Thermal magnetization of the spin-½ anisotropic XY antiferromagnet in a field on the medial martini lattice at T = 10

The infinite medial martini lattice has sites A to F in each cell (x,y). The bonds are A–B, A–C, A–E(1,−1), A–F(0,−1), B–C, B–D, B–E, C–D, C–F, D–E, D–F, E–F(−1,0) and their translates, where a bare letter means cell 0. Each site has Pauli matrices X, Y, Z, and H is the sum of 2 XᵢXⱼ + YᵢYⱼ over bonds and −3 Zᵢ over sites. Bound ⟨Z₁⟩, where spin 1 is on A, in any equilibrium state at temperature T = 10 that has all of H's symmetries.

Bounds are rounded outwards (lower ones down, upper ones up), unless marked "about". Gaps come from the printed numbers.

In equilibrium no local operator a can lower the free energy, which gives the energy–entropy balance ⟨a†[H,a]⟩/T ≥ ⟨a†a⟩ ln(⟨a†a⟩/⟨aa†⟩). The right side is convex, and so at least its tangent (1 + t)⟨a†a⟩ − c⟨aa†⟩ whenever c ≥ eᵗ.

Number the nearby sites 2 = B, 3 = C, 4 = E(1,−1), 5 = F(0,−1), 6 = D, 7 = E. Then [H, X₁] = −2iZ₁Y₂ − 2iZ₁Y₃ − 2iZ₁Y₄ − 2iZ₁Y₅ − 6iY₁ and [H, Z₁] = −4iY₁X₂ + 2iX₁Y₂ − 4iY₁X₃ + 2iX₁Y₃ − 4iY₁X₄ + 2iX₁Y₄ − 4iY₁X₅ + 2iX₁Y₅, and so on. Symmetry, with complex conjugation, reduces the averages needed below to m₁ = ⟨Z₁⟩, m₂ = ⟨X₁X₂⟩, m₃ = ⟨Y₁Y₂⟩, m₄ = ⟨Y₁Y₄⟩ and m₅ = ⟨X₁X₄⟩. Each inequality is scaled to whole numbers.

For a lower bound:
a = X₁ + iY₁ has ⟨a†a⟩ = 2 − 2m₁, ⟨aa†⟩ = 2 + 2m₁ and ⟨a†[H,a]⟩ = −12 + 12m₁ − 8m₂ − 4m₃ − 4m₄ − 8m₅, and with t = 1/4, c = 9/7 gives −79 + 439m₁ − 56m₂ − 28m₃ − 28m₄ − 56m₅ ≥ 0.
As no m exceeds 1 in size, m₁ ≥ −89/439, about −0.203.

For an upper bound:
a = X₁ − iY₁ has ⟨a†a⟩ = 2 + 2m₁, ⟨aa†⟩ = 2 − 2m₁ and ⟨a†[H,a]⟩ = 12 + 12m₁ − 8m₂ − 4m₃ − 4m₄ − 8m₅, and with t = 3/2, c = 9/2 gives 13 − 32m₁ − 2m₂ − m₃ − m₄ − 2m₅ ≥ 0.
As no m exceeds 1 in size, m₁ ≤ 19/32, about 0.594.

Imposing this for every a on k connected sites, at 12 equally spaced t up to ±1.1, with stationarity and positive density matrices on k + 1 sites, is a semidefinite program. Gaps are relative to the last interval's midpoint, 0.270.
k | shapes of k sites | unknown averages | m₁ ≥ | m₁ ≤ | gap | time
1 | 2 | 11 | −0.151 | 0.499 | 241% | 0.1 s
2 | 3 | 60 | 0.145 | 0.368 | 83% | 0.5 s
3 | 7 | 404 | 0.207 | 0.332 | 46% | 22 s

At k = 3, the range is [−0.956, 0.990] without the balance inequalities, [0.206, 0.583] with only the negative t, [0.175, 0.332] with only the positive t, and [0.206, 0.338] with four t up to ±0.9. Leaving out stationarity gives [0.204, 0.335]. At other temperatures, with the t spaced to suit, it is [0.069, 0.080] at T = 40, [0.127, 0.165] at T = 20, [0.285, 0.578] at T = 5 and [0.352, 0.789] at T = 5/2.